Si–H stretches of 1,1,1-trifluorodisilane with 3 quanta

In 1,1,1-trifluorodisilane (SMILES F[Si](F)(F)[SiH3]), take 3 Si–H bonds that share their Si atom, and no other motion. With Δrᵢ a bond's extension and Morse parameters a = 1.46 Å⁻¹, let xᵢ = aᵢΔrᵢ ∈ ℝ, pᵢ = −i∂/∂xᵢ and yᵢ = 1 − exp(−xᵢ). Masses, angles and B3LYP/def2-SVP force constants, rounded, give in cm⁻¹

H = 36.9(p₁² + p₂² + p₃²) − 0.89p₁p₂ − 0.88(p₁p₃ + p₂p₃) + 34200(y₁² + y₂² + y₃²) + 530(y₁y₂ + y₁y₃ + y₂y₃).

With eigenvalues E₀ ≤ E₁ ≤ … counted by multiplicity, enclose the cluster E₁₀ to E₁₉, in which the bonds share 3 quanta. All claims are about this model, not about experiment.

Bounds, including derived ones and the highest Ritz value, are rounded outwards (lower ones down, upper ones up), and the fraction paid for each cross term is rounded up. Percentages come from the printed numbers.

Uncoupled, the Morse levels are 2246.758(v + ½) − 36.9(v + ½)². In products of those states the cluster's diagonal energies are 9642.1 for |300⟩, |030⟩, |003⟩; 9790.8 for |210⟩, |201⟩, |120⟩, |102⟩, |021⟩, |012⟩; 9865.2 for |111⟩. Moving one quantum gives elements such as ⟨300|H|210⟩ = −7.6, ⟨300|H|201⟩ = −7.3, ⟨210|H|201⟩ = −4.5, ⟨210|H|120⟩ = −8.7 and ⟨210|H|111⟩ = −6.1; for harmonic bonds 1 and 2 with a single quantum it would be −0.445·30.44 + 265/30.44 = −4.8, where 30.44 is √(34200/36.9). The eigenvalues of this block are the usual local-mode estimate, and are not bounds.

To count levels, pay for each cross term out of its two squares (2|ab| ≤ a² + b²). That leaves (0.975, 0.975, 0.976) of the pᵢ² terms and 0.984 of the yᵢ² terms, so H is at least a sum of Morse oscillators with levels 2200.676(v + ½) − 35.9775(v + ½)² for bonds 1, 2 and 2201.804(v + ½) − 36.0144(v + ½)² for bond 3. It gives E₁₀ ≥ 9444.8, which is 195 too low. But it has just 20 states with at most 3 quanta, and the lowest of the others, |040⟩, proves E₂₀ ≥ 11357.7.

That is 1490 above the highest Ritz value in those 20 products, 9868.02, so Temple's inequality, with that Ritz vector's variance, gives E₁₉ ≥ 9864.89. For the other levels it would divide by spacings inside the cluster. Lehmann's method needs only the outer gap: if (H − λ)(H − 11357.7) is negative on a j-dimensional space, then E_(20−j) > λ. The table gives the distance between Lehmann's and Ritz's bounds before rounding (but with their floating-point margins), for three levels and for the widest in the cluster, which is also given relative to the cluster's spread of 227.

quanta in the basis | functions | E₀ | E₁₀ | E₁₉ | widest | widest/spread | time
≤ 3 | 20 | 0.00075 | 2.5 | 3.1 | 5.1 | 2.2% | 60 ms
≤ 5 | 56 | 5.2×10⁻⁶ | 0.29 | 0.31 | 0.67 | 0.30% | 80 ms
≤ 7 | 120 | 3.4×10⁻⁷ | 0.0036 | 0.0033 | 0.0044 | 0.0019% | 200 ms
≤ 9 | 220 | 3.9×10⁻⁷ | 7.8×10⁻⁵ | 5.0×10⁻⁵ | 7.8×10⁻⁵ | 3.4×10⁻⁵% | 900 ms

The best enclosures are 3342.56265 ≤ E₀ ≤ 3342.56266 and the following. The last column is the Ritz state's weight on products with all quanta in one bond, uncertified.

level | enclosure | block's eigenvalue | which is | weight
E₁₀ | [9640.17592, 9640.17601] | 9641.20 | too high | 0.99
E₁₁ | [9640.35316, 9640.35325] | 9641.37 | too high | 0.99
E₁₂ | [9640.36788, 9640.36797] | 9641.38 | too high | 0.99
E₁₃ | [9774.51577, 9774.51585] | 9775.89 | too high | 0.01
E₁₄ | [9782.65221, 9782.65228] | 9783.80 | too high | 0.003
E₁₅ | [9782.92599, 9782.92607] | 9784.07 | too high | 0.003
E₁₆ | [9797.49209, 9797.49216] | 9798.274 | too high | 0.002
E₁₇ | [9797.79128, 9797.79134] | 9798.575 | too high | 0.002
E₁₈ | [9803.37155, 9803.37160] | 9804.036 | too high | 3×10⁻⁶
E₁₉ | [9866.90496, 9866.90502] | 9867.777 | too high | 7×10⁻⁵

The same calculation encloses the lower clusters. The lowest 3 levels of a cluster span [13.943, 13.944] with 1 quantum, [2.3417, 2.3418] with 2 and [0.19187, 0.19205] with 3. So for these Si–H bonds the span provably shrinks from 1 to 3 quanta.

Gaps and ratios use the printed bounds unless stated. Intermediate decimals and uncertified values are each rounded from full precision.